Raising a lower bound a few operators at a time: 5 electrons in 5 orbitals of CuF(CO)₃⁺ with its Cu–C7 bond stretched to 2.00 Å

CuF(CO)₃⁺, tetrahedral at the metal, with its Cu–C7 bond stretched from 1.75 to 2.00 Å. Bond lengths in Å: C3–O4 1.15. We keep 5 electrons in 5 atom-centred combinations of ROHF/6-31G orbitals of the doublet, and freeze the other 74. They are 1 = p(C3), 2 = p(O4), 3 = p′(C3), 4 = p′(O4), 5 = d(Cu).

Let a_p and b_p remove an up and a down electron from orbital p, and E_pq = a_p†a_q + b_p†b_q. Then H = Σ h_pq E_pq + ½ Σ (pq|rs) (E_pq E_rs − δ_qr E_ps) is defined by these rounded integrals, with h_pq = h_qp and (pq|rs) = (qp|rs) = (rs|pq). Any others are set to zero. That can drop small repulsion integrals, apart from their mean field, which we add to h. With that and the rounding, this H is only a model of the active space. Energies are in millihartree.
h11 = −2198, h22 = −2891, h33 = −2191, h44 = −2891, h55 = −1852, h12 = −161, h15 = −15, h25 = 4, h34 = −163, h35 = 16, h45 = −3
(11|11) = 645, (11|22) = 379, (11|33) = 576, (11|44) = 370, (11|55) = 298, (22|22) = 850, (22|33) = 370, (22|44) = 763, (22|55) = 183, (33|33) = 643, (33|44) = 378, (33|55) = 298, (44|44) = 849, (44|55) = 183, (55|55) = 1006
(12|12) = 5, (13|13) = 34, (15|15) = 3, (24|24) = 43, (34|34) = 5, (35|35) = 3
(11|12) = −2, (22|12) = −13, (22|34) = −11, (33|12) = −2, (44|12) = −11, (44|34) = −12, (55|12) = −8, (55|15) = −3, (55|34) = −8, (55|35) = 9, (55|45) = −3
(12|34) = 3, (13|24) = 4

E₀ is the lowest energy of this finite-basis H for N↑ = 3 up and N↓ = 2 down electrons. Write u_p = a_p†a_p and d_p = b_p†b_p for the occupations. ⟨H⟩ is linear in the moments, the expectation values of normal-ordered products, which make up the reduced density matrices (RDMs). As H is real, we can take the state to be real, so that a product and its adjoint have the same moment. Minimizing ⟨H⟩ over all values of the moments that meet a chosen set of necessary conditions is a semidefinite program, and gives a lower bound (the variational 2-RDM method, or bootstrap).

The N-representability conditions that we impose are:
- Sum rules: ⟨(N↑ − 3)X⟩ = ⟨(N↓ − 2)X⟩ = 0, where X is 1, a_p†a_q or b_p†b_q.
- Box bounds: a product of occupations has a moment between 0 and 1, and any other moment is within ±0.5.
- ⟨A†A⟩ ≥ 0 for each single operator A that is a product of one or two creators or annihilators.
- The square O†O has ⟨O†O⟩ ≥ 0 for every real combination O of the operators in a chosen basis, so that their moment matrix ⟨A†B⟩ is positive semidefinite. It has a block for each way of changing N↑ and N↓: a†a (with b†b and 1), a†b, b†a, aa, ba, bb, a†a†, a†b†, b†b†, a, b, a† and b†. Complete blocks give the P (pair), Q (hole pair) and G (particle–hole) conditions.

This H is small enough to diagonalize, so we do that first. To make a trial state, we take the main kets of the exact lowest state, and optimize and round their amplitudes. This trial state, which we don't normalize, gives an upper bound. In its kets, pq creates the singlet pair a_p†b_q† + a_q†b_p†, pp creates a_p†b_p†, and a lone p creates a_p†.
ψ = 50|12 44 5⟩ + 49|22 34 5⟩ + 43|22 44 5⟩ + 35|12 34 5⟩ + 27|11 44 5⟩ + 26|22 33 5⟩ + 11|11 34 5⟩ + 11|12 33 5⟩ + 3|13 24 5⟩ − 2|11 22 5⟩ + 2|11 33 5⟩ − 2|33 44 5⟩ + |12 33 4⟩ − |12 44 3⟩ + |22 33 4⟩ + |22 34 1⟩ + |22 44 1⟩ − |22 44 3⟩ + |22 55 4⟩
Its energy is U ≈ −8953.859, and its correlation energy, counted from the determinant of its most occupied natural orbitals, is 85. The orbitals hold 0.65, 1.35, 0.63, 1.37 and 1.00 electrons. By the gap we mean U minus the lower bound, and by a gain or loss a rise or fall of the lower bound. We also solve with complete blocks beforehand, and use that bound and E₀ to judge our progress and decide when to stop.

We start from 37 operators, and add 35 by a quick search that, after each solve, takes the candidate with the highest estimated gain per operator. That gives this basis:
Complete blocks: b
Block a†a: 1, u1, a1†a2, a1†a3, a2†a1, u2, a2†a4, a3†a1, a3†a4, a4†a3, u4, u5, d1, b1†b2, b1†b3, b2†b1, d2, b2†b4, b3†b1, d3, b3†b4, b4†b3, d4
Block a†b: a1†b1, a1†b2, a2†b1, a2†b2
Block b†a: b1†a1, b1†a2, b2†a1, b2†a2
Block aa: a2a1
Block ba: all but b3a1, b4a1, b3a2, b5a2, b1a3, b2a3, b4a3, b1a4, b3a4, b4a4 and b2a5
Block bb: b2b1
Block a†a†: a1†a2†
Block a†b†: a1†b1†, a1†b2†, a1†b3†, a1†b5†, a2†b1†, a2†b2†, a3†b1†, a3†b5†, a4†b4†, a4†b5†, a5†b5†
Block b†b†: b1†b2†
Block a: a1, a2, a5
Block a†: a1†, a2†
Block b†: b1†, b2†
The bound is then −9003.4.

At each step we look for single operators or small groups that would rule out the current minimizer, and shortlist them, mainly by cheap estimates that use ψ. We try each candidate by solving again, and keep the one that raises the bound most per operator. Those that we show or work through are picked afterwards: the winner, and a sample that favours large gains and violations. Choices are made before rounding, and ties or very near ties are broken arbitrarily. Gains, losses and computed bounds follow from the rounded gaps, so a very small gain or loss shows as zero. Moments, matrix entries, weights and other diagnostics are each rounded from unrounded values, so they can disagree in the last digits, or show as zero when small. Numbers are computed in floating point unless they are called proved. Proved bounds are rounded outwards, and the windows between them come from the printed numbers, as do percentages. By the minimizer we mean the optimal moments, taken near their analytic centre if they aren't unique.

The dual solution is a certificate: it writes ⟨H⟩ as the bound plus nonnegative terms, such as weighted squares. A term's slack is its value in ψ, so the slacks add up to the gap and show where the bound, or ψ, falls short. In a tight certificate, an operator's square can therefore have a large weight only if the operator nearly annihilates ψ. A certificate's split into squares isn't unique, so squares that we quote in different places can come from different splits. If a square averages to −v at the minimizer, forcing it up to zero should raise the bound by about kv²/2, where k is its stiffness. A new operator often gains more than that, since it allows other squares too. One extra solve gives the stiffness of every square: 1/k = gᵀ(∇²Φ)⁻¹g, where g is the gradient of that average with respect to the independent moments, and Φ = −μ Σ log det is the interior-point solver's barrier, summed over the blocks and scalar inequalities, at the central path's point with μ = gap/200.

Step 1. The gap is 49.5. We try 29 candidates, and show 9.
(a) The minimizer has ⟨a2†a5⟩ = −0.33 (−0.01 in ψ; coefficient 8 in ⟨H⟩, counting every term with this moment), ⟨u2⟩ = 0.65, ⟨d4⟩ = 0.70, ⟨u2u5⟩ = 0.65 and ⟨d4a2†a5⟩ = 0.08. For O = a5†a2 − 0.5 d4 + 0.6,
⟨O†O⟩ = [⟨u2⟩ − ⟨u2u5⟩] + 0.25⟨d4⟩ + 0.36 − ⟨d4a2†a5⟩ + 1.2⟨a2†a5⟩ − 0.6⟨d4⟩ = 0.00 + 0.18 + 0.36 − 0.08 − 0.40 − 0.42 = −0.36, against 0.12 in ψ.
Adding a5†a2 would give the enlarged matrix the lowest eigenvalue −0.45, whose eigenvector's square has stiffness 4.8, which suggests a gain of 0.5. It gains 2.3.
(b) The minimizer has ⟨a2†a5⟩ = −0.33 (−0.01 in ψ; coefficient 8 in ⟨H⟩). For A = a5†b1†, B = a2†b1† and C = a1†b2†,
⟨A†A⟩ = 1 − ⟨u5⟩ − ⟨d1⟩ + ⟨u5d1⟩ = 0.00
⟨A†B⟩ = −⟨a2†a5⟩ + ⟨d1a2†a5⟩ = 0.25, ⟨B†B⟩ = 1 − ⟨u2⟩ − ⟨d1⟩ + ⟨u2d1⟩ = 0.28
⟨A†C⟩ = ⟨a1†b2†b1a5⟩ = −0.06, ⟨B†C⟩ = ⟨a1†b2†b1a2⟩ = 0.28, ⟨C†C⟩ = 1 − ⟨u1⟩ − ⟨d2⟩ + ⟨u1d2⟩ = 0.28
So O = A − 0.8B + 0.6C has ⟨O†O⟩ = −0.46, against 0.009 in ψ.
Adding a5†b1† would give eigenvalue −0.27 and stiffness 53, so we expect 1.9. It gains 2.5.
Gains from other candidates: a2†a5 → 2.3; a4†a1 → 2.1; b4†b2 → 0.5; a4†b3 → 6.7; b4a3 → 0.2; b4a4 → 2.1; a5† → 2.4.
We keep a4†b3, which moves an electron from p′(C3) to p′(O4) and flips its spin. The new certificate has a4†b3 in the square of a4†b3 + 0.96 a2†b1, with weight 47.

Step 2. The gap is 42.8. We try 30 candidates, and show 10.
Terms with most slack, taking at most one from each block: the square of b2†b4 − 0.71 a1†a3 + 0.23 b1†b3 + 0.2 a2†a4 + … with weight 35 has 12; the square of a4†b4† + 0.94 a2†b2† + 0.05 a5†b5† + … with weight 45 has 4.0; the square of a4†b3 + 0.96 a2†b1 with weight 47 has 4.0.
The off-diagonal moments that lower the minimizer's energy most, relative to ψ, are ⟨a2†b4†b2a4⟩ = −0.21 (−0.01 in ψ; coefficient 86 in ⟨H⟩), ⟨a1†b3†b1a3⟩ = −0.20 (−0.01 in ψ; coefficient 68 in ⟨H⟩), ⟨a2†b2†b4a4⟩ = −0.06 (−0.01 in ψ; coefficient 86 in ⟨H⟩) and ⟨a1†b1†b3a3⟩ = −0.06 (−0.01 in ψ; coefficient 68 in ⟨H⟩).
The minimizer has ⟨a1†b4†b2a3⟩ = 0.27 (0.01 in ψ; coefficient 8 in ⟨H⟩), ⟨u1⟩ = 0.33, ⟨u3⟩ = 0.33, ⟨u1d2⟩ = 0.26 and ⟨u3d4⟩ = 0.27. For O = b2†a1 + b4†a3,
⟨O†O⟩ = [⟨u1⟩ − ⟨u1d2⟩] + [⟨u3⟩ − ⟨u3d4⟩] − 2⟨a1†b4†b2a3⟩ = 0.07 + 0.06 − 0.54 = −0.41, against 0.089 in ψ.
Adding b4†a3 would give eigenvalue −0.22 and stiffness 41, so we expect 1.0. It gains 11.2.
Other candidates:
add | lowest eigenvector of the enlarged matrix | eigenvalue −v | eigenvector's square in ψ | k | kv²/2 | gain
a2†a5 | 0.6 a2†a5 + 0.4 u2 − 0.3 u5 + 0.3 u1 + … | −0.32 | 0.14 | 7.7 | 0.4 | 2.3
a4†a1 | 0.7 a4†a1 + 0.5 a3†a1 + 0.4 b3†b1 − 0.3 b2†b4 + … | −0.16 | 0.10 | 860 | 11 | 8.5
a5†a2 | 0.7 a5†a2 + 0.3 u5 − 0.2 a1†a2 + 0.3 + … | −0.41 | 0.054 | 4.4 | 0.4 | 2.4
b4†b1 | 0.7 b4†b1 − 0.5 u5 + 0.3 b3†b1 − 0.3 a2†a4 + … | −0.23 | 0.021 | 7.9 | 0.2 | 2.8
a4†b4 | 0.7 a2†b2 − 0.5 a4†b4 + 0.5 a4†b3 + 0.2 a1†b2 + … | −0.13 | 0.041 | 27 | 0.2 | 3.9
b4a4 | 0.4 b1a1 − 0.4 b3a3 − 0.4 b2a1 + 0.4 b4a4 + … | −0.10 | 0.043 | 450 | 2.3 | 2.9
a3†a4† | 0.7 a1†a2† − 0.7 a3†a4† | −0.061 | 0.0014 | 66 | 0.1 | 0.2
a5†b4† | 0.7 a5†b4† + 0.5 a2†b2† − 0.3 a1†b1† − 0.2 a5†b5† + … | −0.15 | 0.009 | 13 | 0.1 | 0.1
a5† | 0.7 a5† − 0.6 a2† − 0.3 a1† | −0.28 | 0.025 | 120 | 4.7 | 2.4
We keep b4†a3, which moves an electron from p′(C3) to p′(O4) and flips its spin. The new certificate has b4†a3 in the square of b4†a3 + 0.94 b2†a1, with weight 36.

Step 3. The gap is 31.6. We try 30 candidates, and show 12.
Slack in each block or other part of the certificate, leaving out any that rounds to zero: box bounds 0.1, single operators 0.3, a†a 15.2, a†b 3.0, b†a 3.0, ba 2.8, a†a† 0.1, a†b† 4.2, a 2.4, b 0.5.
(a) The minimizer has ⟨a2†a5⟩ = −0.34 (−0.01 in ψ; coefficient 8 in ⟨H⟩), ⟨u2⟩ = 0.66 and ⟨u5⟩ = 1.00. For O = a5† − 0.6 a2†,
⟨O†O⟩ = [1 − ⟨u5⟩] + 0.36[1 − ⟨u2⟩] + 1.2⟨a2†a5⟩ = 0.00 + 0.12 − 0.41 = −0.29, against 0.11 in ψ.
Adding a5† would give eigenvalue −0.27 and stiffness 150, so we expect 5.5. It gains 2.4.
(b) The minimizer has ⟨a2†b3†b2a4⟩ = 0.12 (0.01 in ψ; coefficient 0 in ⟨H⟩) and ⟨a2†b4†b2a4⟩ = −0.15 (−0.01 in ψ; coefficient 86 in ⟨H⟩). For A = b2†b3, B = b2†b4 and C = a2†a4,
⟨A†A⟩ = ⟨d3⟩ − ⟨d2d3⟩ = 0.07
⟨A†B⟩ = ⟨b3†b4⟩ − ⟨d2b3†b4⟩ = 0.15, ⟨B†B⟩ = ⟨d4⟩ − ⟨d2d4⟩ = 0.27
⟨A†C⟩ = ⟨a2†b3†b2a4⟩ = 0.12, ⟨B†C⟩ = ⟨a2†b4†b2a4⟩ = −0.15, ⟨C†C⟩ = ⟨u4⟩ − ⟨u2u4⟩ = 0.26
So O = A − 0.7B − 0.6C has ⟨O†O⟩ = −0.18, against 0.084 in ψ.
Adding b2†b3 would give eigenvalue −0.16 and stiffness 16, so we expect 0.2. It gains 5.8.
(c) The minimizer has ⟨d1⟩ = 0.34, ⟨u2d1⟩ = 0.27, ⟨u5d1⟩ = 0.34 and ⟨d1a2†a5⟩ = −0.07. For O = a5†b1† − 0.6 a2†b1†,
⟨O†O⟩ = [1 − ⟨u5⟩ − ⟨d1⟩ + ⟨u5d1⟩] + 0.36[1 − ⟨u2⟩ − ⟨d1⟩ + ⟨u2d1⟩] − 1.2[⟨d1a2†a5⟩ − ⟨a2†a5⟩] = 0.00 + 0.10 − 0.32 = −0.22, against 0.090 in ψ.
Adding a5†b1† would give eigenvalue −0.29 and stiffness 36, so we expect 1.5. It gains 2.6.
Gains from other candidates: a2†a3 → 5.4; a2†a5 → 2.3; a4†a1 → 4.6; a5†a2 → 2.4; a4†b4 → 2.1; b3†a4 → 2.4; a5a1 and a5a2 → 0.0; b3b2 and b4b2 → 0.1; a3†b3† → 2.9.
We keep b2†b3, which moves an electron from p′(C3) to p(O4). The operator b2†b3 − 0.7 b2†b4 takes an electron from the antibonding combination of p′(C3) and p′(O4), φ3 − 0.7φ4 (where φ_p is orbital p), which holds only 0.03 down electrons. So its square averages to only 0.014 in ψ, against 0.082 for b2†b3 alone. The new certificate has b2†b3 in the square of b2†b3 − 0.33 b2†b4 + 0.3 b1†b3 − 0.12 a2†a4 + …, with weight 113, and its cross terms with b2†b3 supply −74 of the coefficient −326 of ⟨b3†b4⟩ in ⟨H⟩.

Step 4. The gap is 25.75. We try 30 candidates, and show 12.
Terms with most slack: the square of u4 + 0.86 u2 + 0.75 d4 − 2.6 + … with weight 128 has 7; the square of a4†b4† + 0.94 a2†b2† + … with weight 46 has 4.0; the square of b4†a3 + 0.93 b2†a1 with weight 31 has 2.6.
(a) The minimizer has ⟨a2†b2†b1a5⟩ = −0.22 (0.00 in ψ; coefficient 0 in ⟨H⟩), ⟨u2⟩ = 0.67, ⟨u5⟩ = 0.99, ⟨d1⟩ = 0.34, ⟨d2⟩ = 0.66, ⟨u2d2⟩ = 0.39 and ⟨u5d1⟩ = 0.34. For O = a5†b1† + 0.9 a2†b2†,
⟨O†O⟩ = [1 − ⟨u5⟩ − ⟨d1⟩ + ⟨u5d1⟩] + 0.81[1 − ⟨u2⟩ − ⟨d2⟩ + ⟨u2d2⟩] + 1.8⟨a2†b2†b1a5⟩ = 0.01 + 0.05 − 0.40 = −0.34, against 0.039 in ψ.
Adding a5†b1† would give eigenvalue −0.33 and stiffness 8.5, so we expect 0.46. It gains 2.65.
(b) The minimizer has ⟨u1b3†b5⟩ = −0.39 (0.00 in ψ; coefficient 0 in ⟨H⟩), ⟨u1⟩ = 0.33, ⟨d5⟩ = 0.01 and ⟨d3d5⟩ = 0.00. For O = b3†b5 + 0.7 u1,
⟨O†O⟩ = [⟨d5⟩ − ⟨d3d5⟩] + 0.49⟨u1⟩ + 1.4⟨u1b3†b5⟩ = 0.01 + 0.16 − 0.55 = −0.38, against 0.16 in ψ.
Adding b3†b5 would give eigenvalue −0.39 and stiffness 1.9, so we expect 0.14. It gains 0.28.
(c) The minimizer has ⟨a2†a5⟩ = −0.35 (−0.01 in ψ; coefficient 8 in ⟨H⟩). For O = a5† − 0.6 a2†,
⟨O†O⟩ = [1 − ⟨u5⟩] + 0.36[1 − ⟨u2⟩] + 1.2⟨a2†a5⟩ = 0.01 + 0.12 − 0.42 = −0.29, against 0.11 in ψ.
Adding a5† would give eigenvalue −0.28 and stiffness 180, so we expect 7.1. It gains 2.48.
Gains from other candidates: a2†a3 → 2.14; a2†a5 → 2.34; a4†a1 → 1.26; a5†a1 → 0.00; a5†a2 → 2.33; b4†b2 → 0.50; a3†b4 → 1.29; b3†a3 → 1.56; b3†a4 → 1.05.
We keep a5†b1†, which puts a pair into p(C3) and d(Cu). The new certificate has a5†b1† in the square of a5†b5† + 0.76 a5†b1† − 0.39 a2†b1† + 0.36 a1†b2† + …, with weight 13, and its cross terms with a5†b1† supply all of the coefficient 8 of ⟨a2†a5⟩ in ⟨H⟩.

Step 5. The gap is 23.10. We try 29 candidates.
Off the diagonal, the energy is lowered most by ⟨a2†b4†b2a4⟩ = −0.10 (−0.01 in ψ; coefficient 86 in ⟨H⟩), ⟨a2†b2†b4a4⟩ = −0.06 (−0.01 in ψ; coefficient 86 in ⟨H⟩), ⟨a1†b3†b1a3⟩ = −0.06 (−0.01 in ψ; coefficient 68 in ⟨H⟩) and ⟨a1†b1†b3a3⟩ = −0.034 (−0.006 in ψ; coefficient 68 in ⟨H⟩).
As a check, we then solve for each operator not yet in block a†a, with these gains: a1†a4 → 0.67; a1†a5 → 0.00; a2†a3 → 2.15; a2†a5 → 0.00; a3†a2 → 0.25; u3 → 0.00; a3†a5 → 0.00; a4†a1 → 1.15; a4†a2 → 0.17; a4†a5 → 0.00; a5†a1 → 0.00; a5†a2 → 0.01; a5†a3 → 0.00; a5†a4 → 0.00; b1†b4 → 1.61; b1†b5 → 0.00; b2†b5 → 0.00; b3†b2 → 0.15; b3†b5 → 0.29; b4†b1 → 2.08; b4†b2 → 0.45; b4†b5 → 0.17; b5†b1 → 0.00; b5†b2 → 0.00; b5†b3 → 0.00; b5†b4 → 0.00; d5 → 0.00.
The best of these is also the best of our candidates. We keep a2†a3, which moves an electron from p′(C3) to p(O4). The operator a2†a3 + 0.7 a1†a3 puts an electron into the bonding combination of p(O4) and p(C3), φ2 + 0.7φ1, which already holds 0.97 up electrons. So its square averages to only 0.013 in ψ, against 0.082 for a2†a3 alone. The new certificate has a2†a3 in the square of a2†a3 + 0.33 a1†a3 − 0.3 a2†a4 − 0.18 b2†b4 + …, with weight 60.

Step 6. The gap is 20.95. We try 29 candidates, and show 12.
(a) The minimizer has ⟨a1†b3†b5a3⟩ = −0.39 (0.00 in ψ; coefficient 0 in ⟨H⟩). For A = a1†b5, B = a3†b3 and C = a3†b4,
⟨A†A⟩ = ⟨d5⟩ − ⟨u1d5⟩ = 0.00
⟨A†B⟩ = −⟨a1†b3†b5a3⟩ = 0.39, ⟨B†B⟩ = ⟨d3⟩ − ⟨u3d3⟩ = 0.27
⟨A†C⟩ = −⟨a1†b4†b5a3⟩ = 0, ⟨B†C⟩ = ⟨b3†b4⟩ − ⟨u3b3†b4⟩ = 0.30, ⟨C†C⟩ = ⟨d4⟩ − ⟨u3d4⟩ = 0.41
So O = A − 0.8B + 0.3C has ⟨O†O⟩ = −0.56, against 0.054 in ψ.
Adding a1†b5, a3†b3 and a3†b4 would give eigenvalue −0.38 and stiffness 1.3, so we expect 0.09. They gain 1.13, and separately they gain 0.00, 0.51 and 0.27.
(b) The minimizer has ⟨u5b1†b4⟩ = 0.19 (0.00 in ψ; coefficient 0 in ⟨H⟩). For A = u5, B = b1†b4, C = b1†b3 and D = 1,
⟨A†A⟩ = ⟨u5⟩ = 0.99
⟨A†B⟩ = ⟨u5b1†b4⟩ = 0.19, ⟨B†B⟩ = ⟨d4⟩ − ⟨d1d4⟩ = 0.43
⟨A†C⟩ = ⟨u5b1†b3⟩ = −0.01, ⟨B†C⟩ = ⟨b3†b4⟩ − ⟨d1b3†b4⟩ = 0.29, ⟨C†C⟩ = ⟨d3⟩ − ⟨d1d3⟩ = 0.23
⟨A†D⟩ = ⟨u5⟩ = 0.994, ⟨B†D⟩ = ⟨b1†b4⟩ = 0.01, ⟨C†D⟩ = ⟨b1†b3⟩ = 0.00, ⟨D†D⟩ = 1
So O = A − 0.8B + 0.7C − 0.9D has ⟨O†O⟩ = −0.23, against 0.076 in ψ.
Adding b1†b4 would give eigenvalue −0.14 and stiffness 6.3, so we expect 0.06. It gains 1.70.
Gains from other candidates: a1†a4 and b5†b3 → 1.63; a1†a4, b5†b3 and b5†b4 → 1.69; a4†a1 → 0.75; b4†b2 → 0.38; a2†b5 → 0.00; b3†a3 → 0.55; b3a1 → 0.00; b1a3 → 0.00; b4a4 → 1.61; a3†b3† → 0.92.
We keep b1†b4, which moves an electron from p′(O4) to p(C3). The operator b1†b4 − 1.5 b1†b3 takes an electron from the antibonding combination of p′(O4) and p′(C3), φ4 − 1.5φ3, which holds only 0.03 down electrons. So its square averages to only 0.079 in ψ, against 0.44 for b1†b4 alone. The new certificate has b1†b4 in the square of b2†b3 + 0.91 b1†b3 − 0.45 b1†b4 − 0.27 b2†b4 + …, with weight 48, and its cross terms with b1†b4 supply −11 of the coefficient −22 of ⟨d4b1†b2⟩ in ⟨H⟩.

Step 7. The gap is 19.25. We try 29 candidates, and show 10.
Slack by part: box bounds 0.1, single operators 0.2, a†a 12.0, a†b 0.6, b†a 0.4, ba 1.0, bb 0.1, a†a† 0.1, a†b† 4.4, b 0.4.
Terms with most slack: the square of u4 + 0.78 u2 + 0.71 d4 − 2.09 + … with weight 230 has 4.8; the square of a4†b4† + 0.84 a2†b2† + … with weight 50 has 4.1.
(a) The minimizer has ⟨a1†b3†b5a3⟩ = −0.35 (0.00 in ψ; coefficient 0 in ⟨H⟩), ⟨u1⟩ = 0.34, ⟨d5⟩ = 0.01, ⟨u1u3⟩ = 0.09 and ⟨d3d5⟩ = 0.00. For O = b3†b5 + 0.7 a3†a1,
⟨O†O⟩ = [⟨d5⟩ − ⟨d3d5⟩] + 0.49[⟨u1⟩ − ⟨u1u3⟩] + 1.4⟨a1†b3†b5a3⟩ = 0.01 + 0.12 − 0.49 = −0.36, against 0.12 in ψ.
Adding b3†b5 would give eigenvalue −0.39 and stiffness 1.5, so we expect 0.11. It gains 0.51.
(b) The minimizer has ⟨a1†b1†b4a4⟩ = −0.103 (0.00 in ψ; coefficient 0 in ⟨H⟩), ⟨a1†b2†b4a4⟩ = 0.102 (0.00 in ψ; coefficient 0 in ⟨H⟩), ⟨u1d1⟩ = 0.061, ⟨u1d2⟩ = 0.275, ⟨u2d2⟩ = 0.39, ⟨u4d4⟩ = 0.42, ⟨u1b1†b2⟩ = 0.121, ⟨d2a1†a2⟩ = 0.312, ⟨a1†b1†b2a2⟩ = 0.119 and ⟨a2†b2†b4a4⟩ = −0.05. For O = b1a1 − b2a1 + 0.5 b2a2 + 0.5 b4a4,
⟨O†O⟩ = ⟨u1d1⟩ + ⟨u1d2⟩ + 0.25⟨u2d2⟩ + 0.25⟨u4d4⟩ − 2⟨u1b1†b2⟩ + ⟨a1†b1†b2a2⟩ + ⟨a1†b1†b4a4⟩ − ⟨d2a1†a2⟩ − ⟨a1†b2†b4a4⟩ + 0.5⟨a2†b2†b4a4⟩ = 0.539 (diagonal) − 0.665 (cross terms) = −0.126, against 0.10 in ψ.
Adding b4a4 would give eigenvalue −0.080 and stiffness 390, so we expect 1.2. It gains 1.91.
(c) The minimizer has ⟨a1†b1†b4a3⟩ = −0.162 (0.00 in ψ; coefficient 0 in ⟨H⟩) and ⟨u3d4⟩ = 0.27. For O = b1a1 + 0.5 b4a3,
⟨O†O⟩ = ⟨u1d1⟩ + 0.25⟨u3d4⟩ + ⟨a1†b1†b4a3⟩ = 0.061 + 0.068 − 0.162 = −0.033, against 0.12 in ψ.
Adding b4a3 would give eigenvalue −0.11 and stiffness 12, so we expect 0.07. It gains 0.75.
Gains from other candidates: a1†b3, a1†b5 and a3†b3 → 1.15; a3†b3 → 1.15; b3†a3 → 0.54; b3†a3 and b3†a4 → 1.61; b3a1 → 0.00; a3†b3† → 0.77; a3†b4† → 1.60.
We keep b4a4, which takes a pair from p′(O4).

Step 8. The gap is 17.34. We try 29 candidates, and show 8.
(a) The minimizer has ⟨a1†b3†b5a3⟩ = 0.5 (0.00 in ψ; coefficient 0 in ⟨H⟩), ⟨u1d3⟩ = 0.06 and ⟨u3d5⟩ = 0.00. For O = b5a3 − 0.9 b3a1,
⟨O†O⟩ = ⟨u3d5⟩ + 0.81⟨u1d3⟩ − 1.8⟨a1†b3†b5a3⟩ = 0.00 + 0.05 − 0.90 = −0.85, against 0.057 in ψ.
Adding b3a1 would give eigenvalue −0.60 and stiffness 1.2, so we expect 0.22. It gains 0.01. The new minimizer satisfies this square mainly by moving ⟨a1†b3†b5a3⟩ from 0.5 to 0.00.
(b) The minimizer has ⟨a1†b1†b4a3⟩ = −0.15 (0.00 in ψ; coefficient 0 in ⟨H⟩), ⟨d4a4†a5⟩ = 0.31 (0.01 in ψ; coefficient 0 in ⟨H⟩), ⟨u1d1⟩ = 0.06, ⟨u3d4⟩ = 0.27, ⟨u4d4⟩ = 0.42, ⟨u5d4⟩ = 0.68, ⟨d4a3†a4⟩ = 0.31, ⟨d4a3†a5⟩ = −0.05, ⟨a1†b1†b4a4⟩ = 0.00 and ⟨a1†b1†b4a5⟩ = −0.09. For O = b1a1 + b4a3 − 0.8 b4a4 + 0.5 b4a5,
⟨O†O⟩ = ⟨u1d1⟩ + ⟨u3d4⟩ + 0.64⟨u4d4⟩ + 0.25⟨u5d4⟩ + 2⟨a1†b1†b4a3⟩ − 1.6⟨a1†b1†b4a4⟩ + ⟨a1†b1†b4a5⟩ − 1.6⟨d4a3†a4⟩ + ⟨d4a3†a5⟩ − 0.8⟨d4a4†a5⟩ = 0.77 (diagonal) − 1.18 (cross terms) = −0.41, against 0.24 in ψ.
Adding b4a3 would give eigenvalue −0.18 and stiffness 5.5, so we expect 0.09. It gains 1.60.
Gains from other candidates: a4†a5 → 0.01; b3†b5 → 0.50; a3†b3 → 1.05; a3†b5 → 0.00; b3†a3 and b3†a4 → 1.44; a3†b3† → 0.37.
We keep b4a3, which takes a pair from p′(C3) and p′(O4). The operator b4a3 − 0.7 b4a4 takes an electron from the antibonding combination of p′(C3) and p′(O4), φ3 − 0.7φ4, which holds only 0.03 up electrons. So its square averages to only 0.024 in ψ, against 0.26 for b4a3 alone. The new certificate has b4a3 in the square of b3a3 − 0.84 b4a3 + 0.38 b4a4 − 0.05 b1a1 + …, with weight 48.

Step 9. The gap is 15.74. We try 29 candidates, and show 10.
(a) The minimizer has ⟨u3b1†b5⟩ = −0.47 (0.00 in ψ; coefficient 0 in ⟨H⟩), ⟨u3d1⟩ = 0.05 and ⟨u3d5⟩ = 0.01. For O = b1a3 + b5a3,
⟨O†O⟩ = ⟨u3d1⟩ + ⟨u3d5⟩ + 2⟨u3b1†b5⟩ = 0.05 + 0.01 − 0.94 = −0.88, against 0.071 in ψ.
Adding b1a3 would give eigenvalue −0.57 and stiffness 1.3, so we expect 0.21. It gains 0.00. The new minimizer satisfies this square mainly by moving ⟨u3b1†b5⟩ from −0.47 to 0.00.
(b) The minimizer has ⟨a2†b3†b1a4⟩ = 0.028 (0.009 in ψ; coefficient 8 in ⟨H⟩) and ⟨u4d3⟩ = 0.270 (0.264 in ψ). For A = a4†b3, B = a3†b3 and C = a2†b1,
⟨A†A⟩ = ⟨d3⟩ − ⟨u4d3⟩ = 0.0459
⟨A†B⟩ = −⟨d3a3†a4⟩ = −0.1105, ⟨B†B⟩ = ⟨d3⟩ − ⟨u3d3⟩ = 0.266
⟨A†C⟩ = −⟨a2†b3†b1a4⟩ = −0.028, ⟨B†C⟩ = −⟨a2†b3†b1a3⟩ = 0.029, ⟨C†C⟩ = ⟨d1⟩ − ⟨u2d1⟩ = 0.058
So O = A + 0.4B + 0.3C has ⟨O†O⟩ = −0.0046, against 0.0050 in ψ.
Adding a3†b3 would give eigenvalue −0.022 and stiffness 1800, so we expect 0.44. It gains 0.55.
(c) The minimizer has ⟨a2†b2†b4a4⟩ = −0.035 (−0.006 in ψ; coefficient 86 in ⟨H⟩) and ⟨a2†b2†b4a3⟩ = −0.04 (0.00 in ψ; coefficient 0 in ⟨H⟩). For A = a4†b4†, B = a2†b2† and C = a3†b4†,
⟨A†A⟩ = 1 − ⟨u4⟩ − ⟨d4⟩ + ⟨u4d4⟩ = 0.046
⟨A†B⟩ = ⟨a2†b2†b4a4⟩ = −0.035, ⟨B†B⟩ = 1 − ⟨u2⟩ − ⟨d2⟩ + ⟨u2d2⟩ = 0.06
⟨A†C⟩ = −⟨a3†a4⟩ + ⟨d4a3†a4⟩ = −0.111, ⟨B†C⟩ = ⟨a2†b2†b4a3⟩ = −0.043, ⟨C†C⟩ = 1 − ⟨u3⟩ − ⟨d4⟩ + ⟨u3d4⟩ = 0.27
So O = A + 0.6B + 0.5C has ⟨O†O⟩ = −0.044, against 0.020 in ψ.
Adding a3†b4† would give eigenvalue −0.039 and stiffness 95, so we expect 0.07. It gains 1.15.
Gains from other candidates: u3, b1†b5 and b5†b1 → 0.01; a5†a4 → 0.00; b3†b5 → 0.72; b4†b2 → 0.44; b3a1 → 0.00; a4†b1† → 0.00; a5†b3† → 0.80.
We keep a3†b4†, which puts a pair into p′(C3) and p′(O4). To see why a4†b4† and a3†b4† go together, note that a4†b4†|22 33 5⟩ = −a3†b4†|22 34 5⟩. These kets have amplitudes 26 and 49 in ψ, so they cancel in a4†b4† + 0.53 a3†b4†. Its square averages to 0.0062 in ψ, against 0.051 for a4†b4† alone. The new certificate has a3†b4† in the square of a4†b4† + 0.38 a3†b4† + 0.28 a2†b2† + 0.14 a5†b5† + …, with weight 64.

Step 10. The gap is 14.59. We try 30 candidates, and show 11.
(a) The minimizer has ⟨a3†b4†b3a5⟩ = 0.16 (−0.01 in ψ; coefficient 0 in ⟨H⟩) and ⟨a4†b4†b3a5⟩ = 0.08 (0.00 in ψ; coefficient 0 in ⟨H⟩). For A = a5†b3†, B = a4†b4† and C = a3†b4†,
⟨A†A⟩ = 1 − ⟨u5⟩ − ⟨d3⟩ + ⟨u5d3⟩ = 0.00
⟨A†B⟩ = ⟨a4†b4†b3a5⟩ = 0.08, ⟨B†B⟩ = 1 − ⟨u4⟩ − ⟨d4⟩ + ⟨u4d4⟩ = 0.05
⟨A†C⟩ = ⟨a3†b4†b3a5⟩ = 0.16, ⟨B†C⟩ = −⟨a3†a4⟩ + ⟨d4a3†a4⟩ = −0.11, ⟨C†C⟩ = 1 − ⟨u3⟩ − ⟨d4⟩ + ⟨u3d4⟩ = 0.27
So O = A − 0.7B − 0.6C has ⟨O†O⟩ = −0.27, against 0.030 in ψ.
Adding a5†b3† would give eigenvalue −0.18 and stiffness 5.5, so we expect 0.09. It gains 0.80.
(b) The minimizer has ⟨u3b1†b5⟩ = 0.37 (0.00 in ψ; coefficient 0 in ⟨H⟩), ⟨u3d1⟩ = 0.05 and ⟨u3d5⟩ = 0.01. For O = b5a3 − 0.9 b1a3,
⟨O†O⟩ = ⟨u3d5⟩ + 0.81⟨u3d1⟩ − 1.8⟨u3b1†b5⟩ = 0.01 + 0.04 − 0.67 = −0.62, against 0.057 in ψ.
Adding b1a3 would give eigenvalue −0.54 and stiffness 1.2, so we expect 0.17. It gains 0.00. The new minimizer satisfies this square mainly by moving ⟨u3b1†b5⟩ from 0.37 to 0.00.
(c) The minimizer has ⟨a4†b2†b4a5⟩ = −0.29 (0.00 in ψ; coefficient 0 in ⟨H⟩). For A = a4†b2†, B = a5†b4† and C = a5†b3†,
⟨A†A⟩ = 1 − ⟨u4⟩ − ⟨d2⟩ + ⟨u4d2⟩ = 0.05
⟨A†B⟩ = ⟨a4†b2†b4a5⟩ = −0.29, ⟨B†B⟩ = 1 − ⟨u5⟩ − ⟨d4⟩ + ⟨u5d4⟩ = 0.01
⟨A†C⟩ = ⟨a4†b2†b3a5⟩ = −0.10, ⟨B†C⟩ = −⟨b3†b4⟩ + ⟨u5b3†b4⟩ = 0.01, ⟨C†C⟩ = 1 − ⟨u5⟩ − ⟨d3⟩ + ⟨u5d3⟩ = 0.00
So O = A + B + 0.3C has ⟨O†O⟩ = −0.57, against 0.071 in ψ.
Adding a4†b2†, a5†b3† and a5†b4† would give eigenvalue −0.44 and stiffness 1.4, so we expect 0.14. They gain 1.04, and separately they gain 0.00, 0.80 and 0.46.
Gains from other candidates: a5†a3 → 0.00; a5†a4 → 0.00; b3†b5 → 0.72; a3†b3 → 0.33; a3†b5 → 0.00; b3a1 → 0.00; a3†b3†, a4†b2† and a5†b4† → 0.83; a5†b4† → 0.46.
We keep a5†b3†, which puts a pair into p′(C3) and d(Cu).

Step 11. The gap is 13.79. We try 30 candidates, and show 6.
Slack by part: box bounds 0.1, single operators 0.2, a†a 10.1, a†b 0.6, b†a 0.3, ba 1.5, a†a† 0.1, a†b† 0.8, b 0.1.
Terms with most slack: the square of u4 + 0.97 u2 + 0.71 d4 − 2.02 + … with weight 320 has 3.8.
Off the diagonal, the energy is lowered most by ⟨a2†b4†b2a4⟩ = −0.05 (−0.01 in ψ; coefficient 86 in ⟨H⟩), ⟨a2†b2†b4a4⟩ = −0.025 (−0.006 in ψ; coefficient 86 in ⟨H⟩) and ⟨a1†b1†b3a3⟩ = −0.024 (−0.006 in ψ; coefficient 68 in ⟨H⟩).
Gains from some candidates: a2†a5 → 0.00; b3†b5 → 0.00; b4†b1 → 0.40; b4†b2 → 0.45; b1a3 → 0.00; a4†b2† → 0.00.
A larger group can help where its members can't. So when progress is slow, we may also add many of a block's operators at once, and repeatedly drop those that the certificate needs least. Of the groups along the way that are small enough for one step (never over 14) and keep over 15% of the gain that the pruning starts with, we take the one that gains most per operator. Blocks that are hardly violated or lack fewer than four operators are left out. A dash means that the operators added gain too little to be worth pruning, or that pruning left no such group.
block | lowest eigenvalue if complete | missing operators | gain from all | group left by pruning | its gain | per operator
a†a | −0.86 | 25 | 6.49 | a1†a4, a3†a2, a4†a1, a4†a2 | 4.11 | 1.03
a†b | −0.56 | 20 | 6.12 | a1†b4, a2†b3, a2†b4, a3†b1, a3†b2, a3†b4, a4†b1, a4†b4 | 4.65 | 0.58
b†a | −0.51 | 20 | 4.60 | b1†a3, b1†a4, b2†a3, b2†a4, b3†a2, b4†a1, b4†a2 | 3.62 | 0.52
aa | −0.037 | 9 | 0.91 | – | – | –
ba | −0.61 | 9 | 4.41 | b1a3, b1a4 | 2.05 | 1.03
bb | −0.017 | 9 | 0.57 | – | – | –
a†a† | −0.038 | 9 | 1.61 | a1†a3†, a1†a4†, a2†a4† | 1.06 | 0.35
a†b† | −0.61 | 11 | 6.24 | a3†b2†, a4†b2† | 1.96 | 0.98
b†b† | −0.015 | 9 | 0.02 | – | – | –
We keep a1†a4, a3†a2, a4†a1 and a4†a2.

Step 12. The gap is 9.68. We try 29 candidates, and show 8.
Off the diagonal, the energy is lowered most by ⟨a2†b4†b2a4⟩ = −0.038 (−0.011 in ψ; coefficient 86 in ⟨H⟩), ⟨a2†b2†b4a4⟩ = −0.016 (−0.006 in ψ; coefficient 86 in ⟨H⟩) and ⟨a1†b1†b3a3⟩ = −0.012 (−0.006 in ψ; coefficient 68 in ⟨H⟩).
add | eigenvector | −v | in ψ | k | kv²/2 | gain
b1†b5 | 0.7 b1†b5 + 0.6 a1†a3 + 0.2 a4†a3 + 0.1 u2 + … | −0.45 | 0.023 | 0.76 | 0.08 | 0.00
b4†b2 | 0.5 b4†b2 − 0.5 a4†a1 + 0.4 b3†b1 − 0.3 a2†a3 + … | −0.040 | 0.0028 | 630 | 0.50 | 0.68
a2†b4, a5†b4 | 0.8 a5†b4 − 0.6 a2†b4 + 0.2 a2†b1 + … | −0.30 | 0.079 | 1.1 | 0.05 | 0.00
a3†b3 | 0.7 a4†b3 + 0.4 a1†b2 + 0.3 a3†b3 + 0.3 a2†b2 + … | −0.012 | 0.0053 | 1200 | 0.09 | 0.11
b3†a4 | 0.6 b4†a3 + 0.6 b2†a1 + 0.2 b1†a2 + 0.2 b3†a4 + … | −0.011 | 0.0088 | 3700 | 0.22 | 0.26
b1a3 | 0.7 b1a3 + 0.6 b5a1 − 0.4 b5a3 + 0.2 b5a4 + … | −0.53 | 0.022 | 0.78 | 0.11 | 0.00
a3†b3† | 0.6 a3†b4† − 0.4 a2†b2† + 0.4 a3†b3† − 0.4 a5†b3† + … | −0.033 | 0.0067 | 110 | 0.06 | 0.93
b3†b4† | 0.7 b1†b2† + 0.7 b3†b4† | −0.017 | 0.0001 | 430 | 0.06 | 0.08
We keep a3†b3†, which puts a pair into p′(C3). The operator a3†b3† + 1.5 a3†b4† puts an electron into the bonding combination of p′(C3) and p′(O4), φ3 + 1.5φ4, which already holds 0.97 down electrons. So its square averages to only 0.059 in ψ, against 0.42 for a3†b3† alone. The new certificate has a3†b3† in the square of a4†b4† + 0.8 a3†b4† + 0.32 a3†b3† − 0.28 a1†b2† + …, with weight 56.

Step 13. The gap is 8.75. We try 30 candidates, and show 8.
Slack by part: box bounds 0.1, single operators 0.1, a†a 6.8, a†b 0.1, b†a 0.5, ba 0.6, bb 0.1, a†b† 0.5.
Terms with most slack: the square of u2 + 0.98 u4 + 0.75 d4 − 2.11 + … with weight 342 has 3.1.
add | eigenvector | −v | in ψ | k | kv²/2 | gain
b1†b5 | 0.7 b1†b5 + 0.4 a4†a3 + 0.3 u2 + 0.3 a1†a3 + … | −0.41 | 0.028 | 0.91 | 0.08 | 0.00
b3†b5 | 0.7 b3†b5 − 0.5 u1 + 0.3 u4 − 0.2 a3†a1 + … | −0.55 | 0.034 | 0.55 | 0.08 | 0.00
b5†b1 | 0.6 b5†b1 + 0.5 u4 + 0.4 a3†a4 + 0.3 a3†a1 + … | −0.29 | 0.13 | 1.1 | 0.05 | 0.00
a3†b4 | 0.7 a4†b3 + 0.5 a2†b1 + 0.3 a1†b2 + 0.2 a3†b4 + … | −0.013 | 0.011 | 1800 | 0.15 | 0.11
b3†a4 | 0.7 b4†a3 + 0.6 b2†a1 + 0.3 b1†a2 + 0.2 b3†a4 + … | −0.018 | 0.010 | 2500 | 0.41 | 0.36
b3†a3 | 0.8 b4†a3 + 0.4 b2†a1 + 0.3 b1†a2 + 0.3 b3†a3 + … | −0.018 | 0.0072 | 1900 | 0.31 | 0.36
b1a3 | 0.7 b1a3 − 0.6 b5a3 + 0.4 b5a4 + 0.2 b5a1 + … | −0.60 | 0.023 | 0.71 | 0.13 | 0.00
b3†b4† | 0.7 b1†b2† + 0.7 b3†b4† | −0.018 | 0.0001 | 500 | 0.08 | 0.10
We keep b3†a4, which moves an electron from p′(O4) to p′(C3) and flips its spin.

Step 14. The gap is 8.39. We try 29 candidates, and show 8.
add | eigenvector | −v | in ψ | k | kv²/2 | gain
a5†a4 | 0.7 a5†a4 + 0.5 b2†b4 + 0.4 b2†b3 + 0.2 b1†b3 + … | −0.46 | 0.034 | 0.53 | 0.06 | 0.00
b4†b1 | 0.6 b4†b1 + 0.5 a4†a1 − 0.4 a4†a2 + 0.3 b3†b1 + … | −0.037 | 0.0033 | 130 | 0.09 | 0.21
b4†b2 | 0.5 b4†b2 + 0.5 b3†b1 + 0.4 b2†b4 + 0.4 b1†b3 + … | −0.026 | 0.0021 | 650 | 0.22 | 0.30
a3†b3 | 0.6 a2†b2 + 0.6 a4†b3 + 0.5 a1†b1 + 0.3 a3†b3 + … | −0.0034 | 0.0014 | 2000 | 0.01 | 0.02
b2†a5, b4†a4 | 0.6 b4†a4 − 0.6 b2†a5 + 0.5 b3†a4 − 0.1 b2†a2 + … | −0.39 | 0.12 | 0.63 | 0.05 | 0.05
b1a3 | 0.7 b1a3 − 0.6 b5a3 + 0.4 b5a4 + 0.1 b5a1 + … | −0.53 | 0.022 | 0.68 | 0.10 | 0.01
b4b3 | 0.7 b2b1 + 0.7 b4b3 | −0.020 | 0.0001 | 500 | 0.10 | 0.12
b3†b4† | 0.7 b1†b2† + 0.7 b3†b4† | −0.019 | 0.0001 | 500 | 0.09 | 0.11
We keep b4†b2, which moves an electron from p(O4) to p′(O4).

Step 15. The gap is 8.09. We try 45 candidates, and show 5.
Gains from some candidates: a5†a4 → 0.00; b4†b1 → 0.23; b1a3 → 0.00; a3†a4† → 0.08; a3†b2† → 0.00.
We again try pruning whole blocks.
block | lowest eigenvalue if complete | missing operators | gain from all | group left by pruning | its gain | per operator
a†a | −0.70 | 20 | 1.14 | u3, b3†b2, b4†b1 | 0.61 | 0.20
a†b | −0.50 | 20 | 2.94 | a1†b3, a1†b4, a2†b3, a3†b1, a3†b2, a4†b1, a4†b2 | 2.05 | 0.29
b†a | −0.48 | 19 | 2.38 | b1†a3, b1†a4, b2†a3, b2†a4, b3†a2, b4†a1, b4†a2 | 1.78 | 0.25
aa | −0.018 | 9 | 0.00 | – | – | –
ba | −0.61 | 9 | 2.40 | b3a1, b4a1, b3a2, b1a3, b1a4 | 1.70 | 0.34
bb | −0.0042 | 9 | 0.12 | – | – | –
a†a† | −0.017 | 9 | 0.41 | – | – | –
a†b† | −0.57 | 10 | 2.93 | a1†b4†, a2†b3†, a2†b4†, a3†b2†, a4†b2†, a4†b3† | 2.48 | 0.41
b†b† | −0.0011 | 9 | 0.00 | – | – | –
We keep a1†b4†, a2†b3†, a2†b4†, a3†b2†, a4†b2† and a4†b3†.

With 23 operators added, the bound is −8959.47 and the gap is 5.61. We stop here to keep the program small.

Gains from completing one block: a†a → 0.75; a†b → 0.54; b†a → 0.35; aa → 0.01; ba → 0.43; bb → 0.12; a†a† → 0.34; a†b† → 0.45; b†b† → 0.04.
Completing every block, which gives all of P, Q and G, would leave a gap of 3.56. Adding the T1 and T2 conditions as well, ⟨O†O + OO†⟩ ≥ 0 for every cubic O, would leave 1.340.

The sum-of-squares certificate for the conditions that we chose, rounded to rational numbers and verified in exact arithmetic, proves E₀ ≥ −8959.47. These are some of its main squares:
weight | operator | slack
374 | u4 + 0.95 u2 + 0.64 d4 − 2.1 + … | 2.4
126 | a4†b4† + 0.41 a4†b3† + 0.27 a3†b4† + 0.25 a3†b3† + … | 0.1
120 | b4†b3 + 0.5 d3 − 0.44 a2†a1 − 0.38 d4 + … | 0.2
111 | a2†a4 + 0.71 a4†a2 − 0.59 a2†a3 − 0.5 a4†a1 + … | 0.4
107 | d2 − 0.84 b2†b1 + 0.52 u2 − 0.55 + … | 0.5
51 | d1 + 0.69 b2†b1 + 0.59 u1 − 0.9 + … | 0.2
Note that a4†b4†|22 33 5⟩ = −a4†b3†|22 34 5⟩. These kets have amplitudes 26 and 49 in ψ, so they cancel in a4†b4† + 0.53 a4†b3†. Its square averages to 0.0062 in ψ, against 0.051 for a4†b4† alone.

With the trial state, we have proved −8959.47 ≤ E₀ ≤ −8953.85, a window of 5.62, or 6.6% of ψ's correlation energy. Our earlier diagonalization gave E₀ ≈ −8954.35, so the lower bound is off by 5.12 and the upper by 0.50.